A relativistic kinetic energy with a quadratic-plus-quartic potential in two dimensions

(a) A particle in two dimensions has H = √(p² + M²) + V with M = 0 and V = r⁴/2 + 4r² (ħ = c = 1). Enclose its lowest energy E₀.
(b) As in (a), with M = 1/2.
(c) As in (a), with M = 1.

Bounds are rounded outwards (lower ones down, upper ones up). Gaps and percentages come from the rounded numbers as printed.

(a) As e^(−t|p|) preserves positivity, Barta's |p| ≥ (|p|φ)/φ holds for φ > 0. On the Poisson kernel b(b² + r²)^(−3/2), and on its integral over b, |p| acts as −∂/∂b.

φ = (1/4 + r²)^(−1/2) gives |p| ≥ (1/2)/(1/4 + r²). With U = V + (1/2)/(1/4 + r²),
  (4r² + 1)(U − 9/5) = 2r⁶ + 33r⁴/2 − 16r²/5 + 1/5 = (64/5)(r² − 1/8)² + 2r⁶ + 37r⁴/10 ≥ 0
so E₀ ≥ 9/5 = 1.8.

φ = (4/9 + r²)^(−3/2) gives |p| ≥ (4/3 − 3r²/2)/(4/9 + r²). With U = V + (4/3 − 3r²/2)/(4/9 + r²),
  (9r² + 4)(U − 19/8) = 9r⁶/2 + 38r⁴ − 151r²/8 + 5/2 = (r² − 1/4)²(9r²/2 + 40) + r⁴/4 + 27r²/32 ≥ 0
so E₀ ≥ 19/8 = 2.375.

Upper bound. The state ψ = e^(−a²r²/2) has ⟨H⟩ = √π·a/2 + 1/a⁴ + 4/a². That is least near a = 2.15, and a = 2 gives E₀ ≤ √π + 1/16 + 1 = 17/16 + √π < 2.835.

So 2.375 ≤ E₀ ≤ 2.835, a gap of 16% of the height above M + min V (2.81). Numerically (uncertified) E₀ ≈ 2.8110. On the same scale the lower bounds 1.800 and 2.375 miss it by 36% and 16%, and the upper by 0.85%.

(b) By Cauchy–Schwarz, √(p² + M²) ≥ k|p| + M√(1 − k²) for 0 ≤ k ≤ 1.

φ = (1/4 + r²)^(−1/2) gives |p| ≥ (1/2)/(1/4 + r²). With k = 12/13 and U = V + (12/13)((1/2)/(1/4 + r²)),
  (4r² + 1)(U − 163/96) = 2r⁶ + 33r⁴/2 − 67r²/24 + 185/1248 = (r² − 1/12)²(2r² + 101/6) + 11/351 ≥ 0
so E₀ ≥ 163/96 + 5/26 = 2359/1248 > 1.89.

φ = (4/9 + r²)^(−3/2) gives |p| ≥ (4/3 − 3r²/2)/(4/9 + r²). With k = 24/25 and U = V + (24/25)((4/3 − 3r²/2)/(4/9 + r²)),
  (9r² + 4)(U − 47/20) = 9r⁶/2 + 38r⁴ − 1811r²/100 + 53/25 = (r² − 1/5)²(9r²/2 + 3311/240) + (6241/240)(r² − 97/395)² ≥ 0
so E₀ ≥ 47/20 + 7/50 = 249/100 = 2.49.

Upper bound. The state ψ = e^(−a²r²/2) has ⟨H⟩ ≤ √(a² + 1/4) + 1/a⁴ + 4/a², by concavity of the root. That is least near a = 2.09, and a = 2 gives E₀ ≤ √17/2 + 1/16 + 1 = 17/16 + √17/2 < 3.13.

So 2.49 ≤ E₀ ≤ 3.13, a gap of 27% of the height above M + min V (2.40). Numerically (uncertified) E₀ ≈ 2.899. On the same scale the lower bounds 1.89 and 2.49 miss it by 42% and 17%, and the upper by 9.6%.

(c) φ = (1/9 + r²)^(−1/2) gives |p| ≥ (1/3)/(1/9 + r²). With k = 4/5 and U = V + (4/5)((1/3)/(1/9 + r²)),
  (9r² + 1)(U − 8/5) = 9r⁶/2 + 73r⁴/2 − 52r²/5 + 4/5 = (169/5)(r² − 2/13)² + 9r⁶/2 + 27r⁴/10 ≥ 0
so E₀ ≥ 8/5 + 3/5 = 11/5 = 2.2.

φ = (4/9 + r²)^(−3/2) gives |p| ≥ (4/3 − 3r²/2)/(4/9 + r²). With k = 4/5 and U = V + (4/5)((4/3 − 3r²/2)/(4/9 + r²)),
  (9r² + 4)(U − 25/12) = 9r⁶/2 + 38r⁴ − 271r²/20 + 19/15 = (r² − 1/6)²(9r²/2 + 3099/80) + (61/80)(r² − 1/2)² ≥ 0
so E₀ ≥ 25/12 + 3/5 = 161/60 > 2.68.

Upper bound. The state ψ = e^(−a²r²/2) has ⟨H⟩ ≤ √(a² + 1) + 1/a⁴ + 4/a², by concavity of the root. That is least near a = 2.14, and a = 2 gives E₀ ≤ √5 + 1/16 + 1 = 17/16 + √5 < 3.30.

So 2.68 ≤ E₀ ≤ 3.30, a gap of 29% of the height above M + min V (2.11). Numerically (uncertified) E₀ ≈ 3.112. On the same scale the lower bounds 2.20 and 2.68 miss it by 43% and 20%, and the upper by 8.9%.